Casimir bounds for spins 1/2 and 5/2 on a polyhedron of 7 triangles and 3 pentagons

Sites 1…9 have spin s = 5/2; site 10 has spin s = 1/2. H = Σ J Sᵢ·Sⱼ over 18 bonds:
J = 2 on 7–10, 8–10, 9–10
J = 1 on 1–2, 1–5, 1–9, 2–3, 2–4, 2–5, 3–4, 3–8, 4–5, 4–6, 5–6, 6–7, 7–8, 7–9, 8–9
Bound E₀, the lowest of its 2.0×10⁷ energies, by splitting H into solvable pieces.

Bounds are rounded outwards (lower ones down, upper ones up). Gaps, the slack and its shares come from the printed numbers.

If H is a sum of pieces, E₀ is at least the sum of their lowest eigenvalues. S(A) sums the spins on the sites A, so S(A)² = Σ s(s+1) + 2Σ Sᵢ·Sⱼ. Two such spins of sizes a and b, coupled to c (written a ⊗ b → c), have S(A)·S(B) = [c(c+1) − a(a+1) − b(b+1)]/2. Images are under the 6 symmetries generated by (2 5)(3 6)(7 8) and (1 3)(4 5)(8 9).

Minimizing each bond, E₀ ≥ −15×(5/2)×(5/2 + 1) − 3×2×(1/2)×(5/2 + 1) = −141.75. That would need S₂·S(1,3,4,5) = −4×8.75 = −35, below its minimum −27.5.

A star is a site with some of its neighbours. A linear program shares the couplings among stars:
  0.5 S₂·S(1,3,4,5) ≥ −0.5×(5/2)×(10 + 1) = −13.75; likewise S₄·S(2,3,5,6) and S₅·S(1,2,4,6)
  0.5 S₇·S(6,8,9,10) ≥ −0.5×(5/2)×(8 + 1) = −11.25; likewise S₈·S(3,7,9,10) and S₉·S(1,7,8,10)
  0.5 S₁·S(2,5,9) ≥ −0.5×(5/2)×(15/2 + 1) = −10.625; likewise S₃·S(2,4,8) and S₆·S(4,5,7)
  1.5 S₁₀·S(7,8,9) ≥ −1.5×(1/2)×(15/2 + 1) = −6.375
Pairs in several pieces get their full J: 2×0.5 = 1 on 1–2, 1–9, 2–4, 7–8; 1.5 + 0.5 = 2 on 7–10 (and pairs equivalent by symmetry). So E₀ ≥ −3×13.75 − 3×11.25 − 3×10.625 − 6.375 = −113.25. No weights do better: ⟨Sᵢ·Sⱼ⟩ = −19/3 on 1–2, 1–5, 2–3, 3–4, 4–6, 5–6; −103/12 on 1–9, 3–8, 6–7; −89/12 on 2–4, 2–5, 4–5; −6.25 on 7–8, 7–9, 8–9; −17/12 on 7–10, 8–10, 9–10 obeys all such inequalities at this energy. But it makes S(2,4,5)² = 26.25 + 2×(−3×89/12) = −18.25, below its minimum 0.75.

Adding triangles and tetrahedra:
  0.5 S(7,8,9,10)² ≥ 0
  0.5 S(1,2,5)² ≥ 0.5×(1/2)×(3/2) = 0.375; likewise S(2,3,4)² and S(4,5,6)²
  S₇·S(6,10) ≥ −(5/2)×(3 + 1) = −10; likewise S₈·S(3,10) and S₉·S(1,10)
Pairs in several pieces get their full J: 2×1 = 2 on 7–10 (and pairs equivalent by symmetry). Subtract the squares' s(s+1) terms, 6×8.75 + 0.5×0.75 = 52.875. So E₀ ≥ 3×0.375 − 3×10 − 52.875 = −81.75. Bicliques such as S(1,4)·S(2,5) gain nothing.

S(A)², S(B)² and S(A)·S(B) commute, so mixed pieces are solvable too, bonded or not:
  (1/10) S₇·S(6,8,9,10) + (1/40) S(6,8,9,10)² is least at 5/2 ⊗ 5 → 5/2: (1/10)×(−15) + (1/40)×30 = −3/4 [3 images]
  (9/10) S₁·S(2,5,9) + (41/200) S(2,5,9)² is least at 5/2 ⊗ 9/2 → 2: (9/10)×(−55/4) + (41/200)×(99/4) = −5841/800 [3 images]
  −(1/20) S₁·S(7,8,10) + (1/50) S(7,8,10)² is least at 5/2 ⊗ 5/2 → 5: −(1/20)×(25/4) + (1/50)×(35/4) = −11/80 [3 images]
  (1/10) S(1,4)·S(2,5) + (1/10) S(2,5)² is least at 5 ⊗ 3 → 2: (1/10)×(−18) + (1/10)×12 = −3/5 [3 images]
  (43/25) S₁₀·S(7,8,9) + (7/25) S(7,8,9)² is least at 1/2 ⊗ 3/2 → 1: (43/25)×(−5/4) + (7/25)×(15/4) = −11/10
  −(9/50) S₂·S(8,9) + (3/40) S(8,9)² is least at 5/2 ⊗ 3 → 11/2: −(9/50)×(15/2) + (3/40)×12 = −9/20 [3 images]
  −(23/100) S₇·S(4,5) + (19/200) S(4,5)² is least at 5/2 ⊗ 3 → 11/2: −(23/100)×(15/2) + (19/200)×12 = −117/200 [3 images]
Pairs in several pieces get their full J: 9/10 + 1/10 = 1 on 1–2, 1–9; 1/20 − 1/20 = 0 on 1–7, 1–10; 41/100 + 1/5 + 19/100 + 2×1/10 = 1 on 2–4; 41/100 − 9/50 − 23/100 = 0 on 2–8; 14/25 + 3/20 + 2×1/10 + 1/20 + 1/25 = 1 on 7–8; 43/25 + 1/10 + 2×1/20 + 2×1/25 = 2 on 7–10 (and pairs equivalent by symmetry). Subtract the squares' s(s+1) terms, (93/20)×(35/4) + (27/200)×(3/4) = 32631/800. So E₀ ≥ −3×3/4 − 3×5841/800 − 3×11/80 − 3×3/5 − 11/10 − 3×9/20 − 3×117/200 − 32631/800 = −1784/25.

Any state's mean energy bounds E₀ from above. A collinear state with 3, 5, 7, 9 down frustrates 1–2, 2–4, 4–6, 7–9, 8–10 and gives −11×6.25 − 2×2.5 + 2.5 + 4×6.25 = −46.25. In a coupled state Sᵢ acts as gᵢS(A) (projection theorem), with g = 1 at first. Joining A to B adds the energy K times the product S(A)·S(B), where K = Σ J gᵢgⱼ over the bonds between them:
  Align S(3,5) to 5: g = 1/2.
  Align S(6,8) to 5: g = 1/2.
  S(6,8) with S₇, 5 ⊗ 5/2 → 5/2: product (8.75 − 30 − 8.75)/2 = −15, K = 2×1×(1/2) = 1, energy −15; g scales by (30 − 15)/8.75 = 12/7 and −5/7.
  S₂ with S(6,7,8), 5/2 ⊗ 5/2 → 5: product (30 − 8.75 − 8.75)/2 = 6.25, K = 0, energy 0; g scales by 1/2 and 1/2.
  S₉ with S₁₀, 5/2 ⊗ 1/2 → 2: product (6 − 8.75 − 0.75)/2 = −1.75, K = 2, energy −3.5; g scales by (8.75 − 1.75)/6 = 7/6 and −1/6.
  S(2,6,7,8) with S(3,5), 5 ⊗ 5 → 4: product (20 − 30 − 30)/2 = −20, K = 2×1×(1/2)×(1/2) + 2×1×(3/7)×(1/2) = 13/14, energy −130/7; g scales by 1/2 and 1/2.
  S(2,3,5,6,7,8) with S₄, 4 ⊗ 5/2 → 3/2: product (3.75 − 20 − 8.75)/2 = −12.5, K = 3×1×(1/4) + 1×(3/14) = 27/28, energy −675/56; g scales by (20 − 12.5)/3.75 = 2 and −1.
  S(2…8) with S(9,10), 3/2 ⊗ 2 → 7/2: product (15.75 − 3.75 − 6)/2 = 3, K = 1×(−5/14)×(7/6) + 2×(−5/14)×(−1/6) + 1×(3/7)×(7/6) + 2×(−1/6)×(3/7) = 5/84, energy 5/28; g scales by (3.75 + 3)/15.75 = 3/7 and 4/7.
  S₁ with S(2…10), 5/2 ⊗ 7/2 → 1: product (2 − 8.75 − 15.75)/2 = −11.25, K = 2×1×(3/14) + 1×(2/3) = 23/21, energy −345/28.
So E₀ ≤ −15 − 3.5 − 130/7 − 675/56 + 5/28 − 345/28 = −3431/56, with S = 1.

method | certified E₀ | relative gap to −67.249
18 bonds | ≥ −141.750 | 111%
+ 82 stars | ≥ −113.250 | 68%
+ 9 triangles and tetrahedra | ≥ −81.750 | 22%
+ 6 bicliques | ≥ −81.750 | 22%
19 pieces as above | ≥ −71.360 | 6.1%
best mixed pieces found (0.4 s) | ≥ −70.226 | 4.4%
SDP, ⟨O†O⟩ ≥ 0 for O linear in the spins (12 moments, <0.1 s) | ≥ −80.248 | 19%
SDP, O quadratic (204 moments, 0.3 s) | ≥ −68.601 | 2.0%
collinear | ≤ −46.250 | 31%
coupled | ≤ −61.267 | 8.9%
matrix-product state (80 multiplets kept, S = 0, 2 s) | ≤ −67.249 | 0

Uncertified ⟨Sᵢ·Sⱼ⟩, averaged over images, in the matrix-product state (coupled state in brackets): −3.72 (−3.32) on 1–2, −7.31 (−6.43) on 1–9, −3.57 (−3.75) on 2–4, −3.32 (−2.42) on 7–8, −0.39 (−0.60) on 7–10. The last split's slack, −67.249 + 71.36 = 4.111, divides among its pieces by how far their means in that state (from unrounded correlations) exceed their minima:
piece | mean | minimum | share with images
0.9 S₁·S(2,5,9) + 0.205 S(2,5,9)² | −6.94 | −5841/800 | 26%
1.72 S₁₀·S(7,8,9) + 0.28 S(7,8,9)² | −0.24 | −1.1 | 21%
−0.23 S₇·S(4,5) + 0.095 S(4,5)² | −0.37 | −0.585 | 16%
−0.18 S₂·S(8,9) + 0.075 S(8,9)² | −0.244 | −0.45 | 15%
0.1 S(1,4)·S(2,5) + 0.1 S(2,5)² | −0.42 | −0.6 | 13%
0.1 S₇·S(6,8,9,10) + 0.025 S(6,8,9,10)² | −0.685 | −0.75 | 5%
−0.05 S₁·S(7,8,10) + 0.02 S(7,8,10)² | −0.079 | −0.1375 | 4%